Local energies of the spin-(1, ½) XY chain

Each cell n ∈ ℤ has spins aₙ and bₙ of lengths 1 and ½ (ħ = 1), and

H = Σₙ [aˣₙbˣₙ + bˣₙaˣₙ₊₁ + 0.75 (aʸₙbʸₙ + bʸₙaʸₙ₊₁)].

Bound the ground-state energy per cell, e, by Barta's inequality with Jastrow functions.

Bounds are rounded outwards (lower ones down, upper ones and ⟨H⟩ up), but a fraction's decimal after ≈ is rounded to the nearest. Gaps come from the printed bounds.

Turning every aₙ by π about z leaves no positive off-diagonal element. The ground state is then nonnegative, so for any ψ > 0, e is an average of the local energy Hψ/ψ per cell over configurations, and at least its minimum. For spins of length s and z component m, put ψ = φ Π √binomial(2s, s + m). A step from m to m ± 1 then contributes s ∓ m in place of a square root. A pattern lists the sites in the order a₁, b₁, a₂, … and repeats. In patterns, +, 0 and − are m = 1, 0 and −1.

For φ = 1 the local energy is −0.25 on +↑, −1.75 on +↓, −1 on 0↑, −0.625 on +↑0↑ and −1.375 on +↓0↓, and a search of all patterns finds nothing lower than −1.75.

For φ = Πₙ u^((aᶻₙ)²), lowering aᶻₙ and lowering bᶻₙ multiplies φ by u^(−2aᶻₙ + 1); lowering aᶻₙ and raising bᶻₙ, by u^(−2aᶻₙ + 1); lowering bᶻₙ and lowering aᶻₙ₊₁, by u^(−2aᶻₙ₊₁ + 1); lowering bᶻₙ and raising aᶻₙ₊₁, by u^(2aᶻₙ₊₁ + 1) (with the values before the move).

pattern | local energy | at u = 4/3
+↑ | −0.25u⁻¹ | −0.1875
+↓ | −1.75u⁻¹ | −1.3125
0↑ | −u | −1.3333
+↑+↓ | −u⁻¹ | −0.7500
+↓0↓ | −0.875u⁻¹ − 0.5u | −1.3229

Each piece of the local energy depends on at most two consecutive spins, so a configuration is a path through overlapping words, and the lowest is a cycle. The table shows a few, including the lowest from a search of them all, the pattern 0↑, so e ≥ −4/3 ≈ −1.3333.

For φ = Πₙ u^(2 (aᶻₙbᶻₙ + bᶻₙaᶻₙ₊₁)), lowering aᶻₙ and lowering bᶻₙ multiplies φ by u^(−2bᶻₙ₋₁ − 2aᶻₙ − 2aᶻₙ₊₁ + 1); lowering aᶻₙ and raising bᶻₙ, by u^(−2bᶻₙ₋₁ + 2aᶻₙ + 2aᶻₙ₊₁ − 1); lowering bᶻₙ and lowering aᶻₙ₊₁, by u^(−2aᶻₙ − 2aᶻₙ₊₁ − 2bᶻₙ₊₁ + 1); lowering bᶻₙ and raising aᶻₙ₊₁, by u^(−2aᶻₙ − 2aᶻₙ₊₁ + 2bᶻₙ₊₁ − 1).

pattern | local energy | at u = 9/10
+↑ | −0.25u⁻⁴ | −0.3810
+↓ | −1.75u⁴ | −1.1482
0↑ | −1 | −1.0000
+↑+↓ | −0.125u⁻² − 0.875u² | −0.8631
+↑−↓ | −0.875u⁻² − 0.125u² | −1.1815
+↓0↑−↑0↓ | −0.4375 − 0.875u² − 0.0625u⁴ | −1.1873

With words of four spins, the search finds no cycle below the pattern +↓0↑−↑0↓, so e ≥ −1.1873.

For φ = Πₙ u^((aᶻₙ)²) v^(2 (aᶻₙbᶻₙ + bᶻₙaᶻₙ₊₁)) w^(aᶻₙaᶻₙ₊₁) t^(2 bᶻₙbᶻₙ₊₁), lowering aᶻₙ and lowering bᶻₙ multiplies φ by u^(−2aᶻₙ + 1) v^(−2bᶻₙ₋₁ − 2aᶻₙ − 2aᶻₙ₊₁ + 1) w^(−aᶻₙ₋₁ − aᶻₙ₊₁) t^(−2bᶻₙ₋₁ − 2bᶻₙ₊₁); lowering aᶻₙ and raising bᶻₙ, by u^(−2aᶻₙ + 1) v^(−2bᶻₙ₋₁ + 2aᶻₙ + 2aᶻₙ₊₁ − 1) w^(−aᶻₙ₋₁ − aᶻₙ₊₁) t^(2bᶻₙ₋₁ + 2bᶻₙ₊₁); lowering bᶻₙ and lowering aᶻₙ₊₁, by u^(−2aᶻₙ₊₁ + 1) v^(−2aᶻₙ − 2aᶻₙ₊₁ − 2bᶻₙ₊₁ + 1) w^(−aᶻₙ − aᶻₙ₊₂) t^(−2bᶻₙ₋₁ − 2bᶻₙ₊₁); lowering bᶻₙ and raising aᶻₙ₊₁, by u^(2aᶻₙ₊₁ + 1) v^(−2aᶻₙ − 2aᶻₙ₊₁ + 2bᶻₙ₊₁ − 1) w^(aᶻₙ + aᶻₙ₊₂) t^(−2bᶻₙ₋₁ − 2bᶻₙ₊₁).

pattern | local energy | at u = 24/25, v = 16/19, w = 24/25, t = 17/18
+↑ | −0.25u⁻¹v⁻⁴w⁻²t⁻² | −0.6300
+↓ | −1.75u⁻¹v⁴w⁻²t⁻² | −1.1152
0↑ | −ut⁻² | −1.0763
+↑+↓ | −0.125u⁻¹v⁻²w⁻²t² − 0.875u⁻¹v²w⁻²t² | −0.8033
+↑−↓ | −0.875u⁻¹v⁻²w²t² − 0.125u⁻¹v²w²t² | −1.1325
+↓0↓ | −0.875u⁻¹v²t⁻² − 0.4375uv²w⁻²t⁻² − 0.0625uv²w²t⁻² | −1.1309
0↑0↓ | −0.875uv⁻²t² − 0.125uv²t² | −1.1325
+↓+↓0↓ | −(7/12)(u⁻¹v²w⁻¹t⁻² + u⁻¹v⁴w⁻¹t⁻²) − (7/24)uv²w⁻²t⁻² − (1/24)uv²w²t⁻² | −1.1309

With words of six spins, the search finds no cycle below the pattern +↑−↓, so e ≥ −1.1325.

A matrix-product state of bond dimension 32 gives e ≤ −1.0774. Each row below optimizes one factor for every product of z components of its type and of even degree. Distances count places in the order above. The factors printed above were simplified, so a row of the same type can do better. A gap is the distance to −1.0774 as a fraction of |e| ≈ 1.0774.

products | factors | e ≥ | gap | some lowest patterns | ⟨H⟩ in ψ | time
one site | 1 | −1.323 | 23% | 0↓, −↑ | −0.962 | 0.01 s
pairs, distance ≤ 1 | 3 | −1.185 | 10% | +↑−↓, +↓−↑, 0↑0↓ | −1.055 | 0.02 s
pairs, distance ≤ 2 | 5 | −1.132 | 5.1% | +↑−↓, +↓0↓, +↓−↑ | −1.0698 | 0.02 s
pairs, distance ≤ 3 | 7 | −1.112 | 3.2% | 0↑0↓, +↑0↓−↓0↑, +↓0↑−↑0↓ | −1.0737 | 0.03 s
pairs, distance ≤ 4 | 9 | −1.107 | 2.7% | +↓+↓−↓, +↓0↑0↓, 0↑−↑0↓ | −1.0745 | 0.1 s
degree ≤ 4, distance ≤ 2 | 9 | −1.128 | 4.7% | +↑−↓, +↓0↓, +↓−↑ | −1.0724 | 0.03 s
degree ≤ 4, distance ≤ 3 | 19 | −1.106 | 2.7% | +↑, 0↑0↓, +↓0↑−↑0↓ | −1.0749 | 0.1 s

So local energies and that state give −1.106 ≤ e ≤ −1.0774. The lower bound comes from the optimized factors of the row “degree ≤ 4, distance ≤ 3”, by a separate certificate that is not printed. For comparison, locally translation-invariant density matrices on six spins give e ≥ −1.0802 (0.3 s), a gap of 0.0028, which is 10 times narrower than the 0.0286 of local energies. Altogether, with those density matrices, −1.0802 ≤ e ≤ −1.0774.